Two-sided bounds for a Dirac particle in the Hulthén potential

In the continuum in three dimensions (ħ = c = 1, unit mass), the radial Dirac equations are G′ + κG/r = (1 + E − V)F and F′ − κF/r = (1 − E + V)G, with V = −0.006/(e^(0.01r) − 1). The less singular solution is taken at r = 0. Bound the lowest level above −1 for κ = −1 (1s1/2), κ = −2 (2p3/2) and κ = 1 (2p1/2). Errors are relative to the binding energy 1 − E.

Bounds are rounded outwards (lower ones down, upper ones up). Errors come from the printed numbers.

Eliminating F shows that Q = ∫[(G′ + κG/r)²/(1 + E − V) + (1 − E + V)G²] dr vanishes on an eigenfunction. Its denominator is positive for E > −1, as V ≤ 0. Completing the square with any guess y(r) for −F/G gives Q ≥ ∫(1 + y²)(L − E)G² dr, where L = V + (1 − y² + y′ − 2κy/r)/(1 + y²). So E ≥ inf L. Since Q falls as E rises, any G with Q < 0 at a trial energy under 1 puts a level below it (Talman's minimax). Averages are taken in G². From a simple start, and with coefficients from convex optimization, each step adds the term that does best and can be rounded and proved in interval arithmetic, with near ties going to the shorter formula. A few of the others, picked by rank, are compared with it, using unrounded and uncertified optima. The tables give L at a few radii, the lower bound's error, and the time to round and prove it. Errors are measured from the middle of a validated node count's interval.

Take κ = −1 (1s1/2). As V ≥ −0.6/r, E ≥ √(1 − 0.6²) ≥ 0.8000 (1.5%).
1. With y = 1/3, L = V + (8/9 + 2/(3r))/(10/9) ≥ 0.8, tightest at r = ∞.
2. Adding r/(10 + r) removes 93% of the error. That gain would be 99% as large with e^(−0.1r) and 19% with r/√(0.04 + r²). With y = 0.3337 − 0.003r/(10 + r), y′ + 2y/r = 0.6674/r − 0.006(15 + r)/(10 + r)² and L ≥ 0.80278, tightest at r ≈ 1.3.
3. Adding r e^(−0.1r) removes 97% of the error. That gain would be 99% as large with e^(−0.2r) and 27% with r/(0.5 + r). With y = 1/3 − 0.0028r/(10 + r) + 0.000274r e^(−0.1r), y′ + 2y/r = 2/(3r) − 0.0056(15 + r)/(10 + r)² + 0.0000274(30 − r)e^(−0.1r) and L ≥ 0.8029829, tightest at r ≈ 2.1.
A node count gives 0.80298916 < E < 0.80298917.
step | L(0.3) | L(0.88) | L(1.9) | L(3.5) | L(6) | error | time
1 | 0.8030 | 0.8030 | 0.8030 | 0.8030 | 0.8030 | 1.5% | 20 ms
2 | 0.80378 | 0.80284 | 0.80284 | 0.80311 | 0.80350 | 0.11% | 90 ms
3 | 0.8029865 | 0.8029855 | 0.8029831 | 0.8029907 | 0.8030498 | 0.0032% | 0.2 s
G = r e^(−0.72r) has ⟨V⟩ ≈ −0.429010 and ⟨0.72²/(1.8076 − V)⟩ ≈ 0.236502, whose sum is below −0.1924, so E ≤ 0.8076 (2.3%). G = r^0.8 e^(−0.6r) has ⟨V⟩ ≈ −0.4470108331 and ⟨(0.2/r + 0.6)²/(1.80299 − V)⟩ ≈ 0.2499999074, whose sum is below −0.19701, so E ≤ 0.80299 (0.00042%). The Schrödinger equation gives about 0.8230, rest mass included, which these bounds exclude even without the node count.

Take κ = −2 (2p3/2). As V ≥ −0.6/r, E ≥ √(1 − (0.6/2)²) ≥ 0.9539 (7.0%).
1. With y = 0.1536, L = V + (0.97640704 + 0.6144/r)/1.02359296 ≥ 0.9539, tightest at r = ∞.
2. Adding 1/(20 + r) removes 94% of the error. That gain would be 98% as large with e^(−0.05r). With y = 0.1487 + 0.13/(20 + r), y′ + 4y/r = 0.5948/r + 0.13(80 + 3r)/(r(20 + r)²) and L ≥ 0.95672, tightest at r ≈ 6.4 and ∞.
3. Adding r/(400 + r²) removes 95% of the error. That gain would be 96% as large with r e^(−0.05r). With y = 0.1484 + 0.105/(20 + r) + 0.0755r/(400 + r²), y′ + 4y/r = 0.5936/r + 0.105(80 + 3r)/(r(20 + r)²) + 0.0755(2000 + 3r²)/(400 + r²)² and L ≥ 0.9568905, tightest at r ≈ 3.3 and 10.
A node count gives 0.956899066 < E < 0.956899067.
step | L(2) | L(4.4) | L(7.5) | L(12) | L(20) | error | time
1 | 0.9570 | 0.9569 | 0.9569 | 0.9569 | 0.9568 | 7.0% | 30 ms
2 | 0.95804 | 0.95683 | 0.95674 | 0.95697 | 0.95739 | 0.42% | 0.1 s
3 | 0.9569096 | 0.9568940 | 0.9568947 | 0.9568949 | 0.957024 | 0.020% | 0.2 s
G = r² e^(−0.31r) has ⟨V⟩ ≈ −0.09004032 and ⟨0.31²/(1.956937 − V)⟩ ≈ 0.04697722, whose sum is below −0.043063, so E ≤ 0.956937 (0.088%). G = r^1.91 e^(−0.3r) has ⟨V⟩ ≈ −0.0912809970 and ⟨(0.09/r + 0.3)²/(1.9568992 − V)⟩ ≈ 0.0481801054, whose sum is below −0.0431008, so E ≤ 0.9568992 (0.00031%).

Take κ = 1 (2p1/2).
1. With y = −1.4 + 1.57r/(1 + r), y′ − 2y/r = 2.8/r − 1.57(1 + 2r)/(1 + r)² and L ≥ 0.9434, tightest at r ≈ 3.1 and ∞.
2. Adding r/(2 + r) removes 86% of the error. That gain would be 92% as large with r/√(1 + r²). With y = −2 + 3r/(1 + r) − 0.847r/(2 + r), y′ − 2y/r = 4/r − 3(1 + 2r)/(1 + r)² + 1.694(1 + r)/(2 + r)² and L ≥ 0.9505, tightest at r ≈ 1.8 and 7.4.
3. Adding r/(1 + r²) removes 77% of the error. That gain would be 79% as large with r/√(4 + r²). With y = −2.44 + 3.53r/(1 + r) − 0.9335r/(2 + r) + 0.2935r/(1 + r²), y′ − 2y/r = 4.88/r − 3.53(1 + 2r)/(1 + r)² + 1.867(1 + r)/(2 + r)² − 0.2935(1 + 3r²)/(1 + r²)² and L ≥ 0.95138, tightest at r ≈ 2.6 and 8.0.
A node count gives 0.951648 < E < 0.951649.
step | L(1) | L(3.5) | L(6.4) | L(10) | L(20) | error | time
1 | 1.0314 | 0.9437 | 0.9474 | 0.9490 | 0.9490 | 17% | 0.1 s
2 | 0.9628 | 0.9516 | 0.9506 | 0.9508 | 0.9525 | 2.4% | 0.2 s
3 | 0.95716 | 0.95155 | 0.95143 | 0.95144 | 0.95223 | 0.56% | 0.4 s
G = r² e^(−0.36r) has ⟨V⟩ ≈ −0.1050347 and ⟨(3/r − 0.36)²/(1.95261 − V)⟩ ≈ 0.0576421, whose sum is below −0.04739, so E ≤ 0.95261 (2.0%). G = r^1.55 e^(−0.288r) has ⟨V⟩ ≈ −0.1085195 and ⟨(2.55/r − 0.288)²/(1.95176 − V)⟩ ≈ 0.0602733, whose sum is below −0.04824, so E ≤ 0.95176 (0.23%).

Without the node counts, the best bounds above put E(−2) − E(−1) between 0.153900 and 0.153917, and E(1) − E(−2) between −0.00552 and −0.00513, which fixes the sign of this spin–orbit splitting.